18 spin-polarized electrons on Haldane's sphere at 2l = 32 with Coulomb repulsion in the n = 1 level

N = 18 spin-polarized electrons share the 33 orbitals of one Landau level on a sphere, a finite shell with l = 16. That is one flux quantum below the value 2l = 2 N − 3 of the Moore–Read ν = 1/2 state. With n_m the number of pairs of angular momentum 2l − m (m odd), and Haldane's pseudopotentials V_m as coefficients,
H = 0.4514 n₁ + 0.3506 n₃ + 0.2623 n₅ + 0.2223 n₇ + 0.1982 n₉ + 0.1819 n₁₁ + 0.1701 n₁₃ + 0.1612 n₁₅ + 0.1544 n₁₇ + 0.149 n₁₉ + 0.1449 n₂₁ + 0.1416 n₂₃ + 0.1391 n₂₅ + 0.1373 n₂₇ + 0.1361 n₂₉ + 0.1354 n₃₁.
These are the rounded values for 1/r (in units of e²/εℓ) in the n = 1 Landau level, with r the chord in magnetic lengths ℓ and radius √15. There is no neutralizing background. Bound the ground-state energy E.

Bounds are rounded outwards (lower ones down, upper ones up), and the certificate's constant down. Gaps come from the printed numbers, and the shares of the excess are rounded to sum to 100%.

The 16 numbers n_m ≥ 0 sum to 153. Spread evenly over the pair states they give 35.957, the mean energy of all 1.0×10⁹ states. The occupations 110000011111111100000000111111100 of the L_z orbitals give E ≤ 34.898. An unrestricted determinant (0.6 s) gives E ≤ 34.840. Gaps to the best upper bound are given as shares of the 1.117 gained below that mean.

Minimizing ⟨H⟩ over mean n_m, under conditions that every state obeys, bounds E from below. The rank-k density multipole has the square G_k = 18 + 2 Σ R_k(m) n_m ≥ 0, where the 6j symbol in R_k(m) = 33(−1)^m{16 16 32−m; 16 16 k} makes it a polynomial in x = (32 − m)(33 − m)/544 − 1: R₁ = x, R₂ = (1632 x² + 3 x − 544)/1085. The 15 holes form h_m = n_m − (1/11) w_m ≥ 0 pairs in a channel of w_m states, so n₁ ≥ 63/11, n₃ ≥ 59/11, n₅ ≥ 5 and so on.
With G₁ alone, the minimum 29.216 has n₉ = 85 and n₁₁ = 68, where R₁ ≈ 0.015, −0.151 and G₁ = 0. Dually, with rounded multipliers, every V_m ≥ 0.1967 + 0.0985 R₁, and Σ R_k n_m ≥ −9, so E ≥ 153·0.1967 − 9·0.0985 ≥ 29.208.
With G₁ and G₂ alone, the minimum 31.955 has n₅ ≈ 30.05, n₇ ≈ 85.45 and n₃₁ ≈ 37.50, where R₂ ≈ −0.272, −0.444, 0.989 and G₁ = G₂ = 0. Dually, again with rounded multipliers, every V_m ≥ 0.2213 + 0.1493 R₁ + 0.0635 R₂, so E ≥ 153·0.2213 − 9·0.2128 ≥ 31.943.
With G₁, …, G₃ alone, the minimum 33.790 has n₁ ≈ 8.24, n₅ ≈ 73.89, n₁₇ ≈ 24.20 and n₁₉ ≈ 46.67, where R₃ ≈ 0.174, −0.441, 0.405, 0.265 and G₁ = G₂ = G₃ = 0.
With G₁, …, G₄ alone, the minimum 34.123 has n₁ ≈ 12.68, n₅ ≈ 61.27, n₁₅ ≈ 55.51, n₁₇ ≈ 10.08 and n₃₁ ≈ 13.45, where R₄ ≈ −0.136, −0.109, −0.178, −0.369, 0.963 and G₁ = G₂ = G₃ = G₄ = 0.
Each row gives the bound, and the multipole that its minimum violates most, both from unrounded n_m.
conditions | E ≥ | gap | worst multipole | time
G_k, k ≤ 1 | 29.216 | 503% | G₂ = −131 | <1 ms
G_k, k ≤ 2 | 31.955 | 258% | G₃ = −130 | 1 ms
G_k, k ≤ 3 | 33.790 | 94% | G₄ = −58 | 2 ms
G_k, k ≤ 4 | 34.123 | 64% | G₁₇ = −35 | 3 ms
G_k, k ≤ 5 | 34.130 | 64% | G₁₅ = −30 | 4 ms
G_k, k ≤ 6 | 34.130 | 64% | G₁₅ = −30 | 4 ms
G_k, k ≤ 8 | 34.162 | 61% | G₉ = −57 | 5 ms
G_k, k ≤ 10 | 34.230 | 55% | G₁₆ = −25 | 10 ms
G_k, k ≤ 12 | 34.230 | 55% | G₁₆ = −25 | 10 ms
G_k, k ≤ 16 | 34.265 | 51% | G₁₇ = −12 | 20 ms
G_k, k ≤ 20 | 34.273 | 51% | G₃₀ = −2.4 | 40 ms
G_k, k ≤ 28 | 34.273 | 51% | G₃₀ = −2.4 | 70 ms
G_k, k ≤ 32 | 34.274 | 51% | all ≥ 0 | 80 ms
all G_k, holes | 34.299 | 48% | all ≥ 0 | 0.1 s
Onsager's choice, subtracting the potential's own multipole expansion, gives 32.821 (gap 181%).

A rounded certificate for the full linear program subtracts
0.0902 G₁ + 0.05279 G₂ + 0.02274 G₃ + 0.0055 G₄ + 0.00151 G₇ + 0.00164 G₈ + 0.00103 G₉ + 0.00062 G₁₅ + 0.00097 G₁₆ + 0.00074 G₁₇ + 0.00033 G₁₈ + 0.01276 h₃ + 0.0005 h₁₃ + 0.0008 h₂₉ + 0.00163 h₃₁
from H, leaving the constant −3.134094 and pair energies ≥ 0.244652. So E ≥ 153·0.244652 − 3.134094 ≥ 34.297. The best trial state's excess of 0.543 over that sits, by unrounded values, in G₂ (23%), h₃ (23%), G₃ (17%), G₁ (15%) and G₄ (10%), with the other 12% in smaller terms. The unrounded certificate, which isn't printed, proves the stronger 34.299.

For cubic O, O†O + OO† has no three-body part, so it constrains the n_m too. Its positivity for O = a†a†a† (T1: 43 blocks up to 6×6, 0.1 s) gives 34.434 (gap 36%). Adding O = a†a†a (T2: 47 blocks up to 16×16, 0.3 s) gives 34.541 (gap 27%). In all, 34.541 ≤ E ≤ 34.840, with the lower bound from the run with T2, whose own certificate isn't printed.

The mean n_m for m ≤ 19 at each optimum, and the structure factor from all the unrounded n_m (uncertified):
m | x | spread evenly | linear program | + T1, T2 | best trial
1 | 0.82 | 18.26 | 14.06 | 13.58 | 14.47
3 | 0.60 | 17.10 | 5.36 | 12.11 | 14.96
5 | 0.39 | 15.94 | 35.72 | 23.90 | 18.07
7 | 0.19 | 14.78 | 14.12 | 17.82 | 17.72
9 | 0.01 | 13.62 | 13.79 | 13.63 | 15.05
11 | −0.15 | 12.46 | 10.05 | 10.52 | 11.67
13 | −0.30 | 11.30 | 3.55 | 8.88 | 9.86
15 | −0.44 | 10.14 | 8.50 | 8.93 | 9.32
17 | −0.56 | 8.98 | 12.16 | 9.67 | 9.16
19 | −0.67 | 7.82 | 13.40 | 9.69 | 8.64
G_k/18 for k = 1, …, 12, linear program: 0, 0, 0, 0, 2.40, 0.87, 0, 0, 0, 0.32, 1.47, 1.73.
+ T1, T2: 0.00, 0.03, 0.11, 0.35, 1.61, 0.64, 0.39, 0.33, 0.41, 0.66, 0.84, 0.86.
Best trial: 0.05, 0.13, 0.23, 0.57, 1.10, 0.48, 0.48, 0.55, 0.60, 0.58, 0.59, 0.60.

Adding ⟨H⟩ ≤ 34.84 and extremizing each quantity proves that every ground state has 8.79 ≤ ⟨n₁⟩ ≤ 18.12, 8.82 ≤ ⟨n₃⟩ ≤ 27.26, 0.84 ≤ ⟨G₅⟩ ≤ 33.26 and G₁ ≤ 3.31. As L(L + 1) = 272 G₁, its angular momentum is L ≤ 29, out of a possible 135.